Proving the ground-state spin of a ligand-bridged pair of spin-1 ions, with an extra electron as the hopping varies

The cluster has five orbitals and seven electrons, with model parameters in eV:
- ions A and B: orbitals d₁ and d₂ at ε = −2.4; U = 4, J = 0.8
- ligand L: orbital p at ε = −4; U = 4
Each atom has Σ εᵢnᵢ + U Σ nᵢ↑nᵢ↓, plus Kanamori's (U − 5J/2)nᵢnⱼ − 2J Sᵢ·Sⱼ + J(c†ᵢ↑c†ᵢ↓cⱼ↓cⱼ↑ + h.c.) for each pair of its orbitals. The hopping −t Σσ (c†ᵢσ cⱼσ + h.c.) has t = 1.2 for A(d₁)–L(p) and B(d₁)–L(p).

Let H(λ) be this Hamiltonian with every hopping multiplied by λ. E(S) is the finite model's lowest energy with seven electrons and total spin S. Which spin is lowest at each point of 0.6 ≤ λ ≤ 1.2?

Lower bounds are rounded down, intervals where the spin is proved are rounded inwards, and those that contain a crossing outwards. Percentages come from the printed intervals.

Values on a grid prove nothing in between, but each E is a minimum of functions linear in λ, and so is concave. It therefore lies above the chord through any two lower bounds, between their points, and below the straight line ⟨H(λ)⟩ of any one trial state, whose slope is that state's hopping energy per unit λ. The lower bounds below come from verified Cholesky factorizations (the numbers of multiplets are 40 for S = 1/2 and 10 for S = 3/2; 0.04 s in all), and the lines from the lowest state at each point, rounded upwards.

λ | E(1/2) ≥ | line above E(1/2) | E(3/2) ≥ | line above E(3/2)
0.6 | −6.6298 | −6.1568 − 0.7881λ | −6.6443 | −6.1823 − 0.7699λ
0.75 | −6.7645 | −6.0073 − 1.0094λ | −6.7707 | −6.0872 − 0.9111λ
0.8 | −6.8168 | −5.9488 − 1.0848λ | −6.8173 | −6.0547 − 0.9531λ
0.9 | −6.9329 | −5.8196 − 1.2369λ | −6.9166 | −5.9895 − 1.0299λ
1.2 | −7.3715 | −5.3544 − 1.6808λ | −7.2544 | −5.8013 − 1.2107λ

The lines above E(1/2) from λ = 0.9 and 1.2 meet at λ ≈ 1.048, at a height of −7.1159. The rival chord, under E(3/2), is at −7.0832 there and clears both ends too, so S = 1/2 on that whole interval. Between λ = 0.9 and 0.8, the chord under E(3/2) minus the line −5.8196 − 1.2369λ above E(1/2) goes from 0.01621 to −0.00818, which gives S = 1/2 from 0.9 down to 0.834. The points were chosen one at a time, each near the middle of a long stretch that was still open. Using every interval's chords and the lines from its two ends, they decide this much:

point added | proved | share of the range left open
0.6 and 1.2 | S = 3/2 on (0.6, 0.63); S = 1/2 on (1.024, 1.2) | 66%
0.8 | S = 3/2 on (0.6, 0.687) and (0.78, 0.8); S = 1/2 on (1.002, 1.2) | 49%
0.9 | S = 3/2 on (0.6, 0.687) and (0.78, 0.801); S = 1/2 on (0.808, 1.2) | 17%
0.75 | S = 3/2 on (0.6, 0.8018); S = 1/2 on (0.8072, 1.2) | 0.90%

The quartet and the doublet cross somewhere in 0.8018 ≤ λ ≤ 0.8072. At λ = 0.8 their lines' slopes are −0.9531 and −1.0848, so raising λ favours the doublet.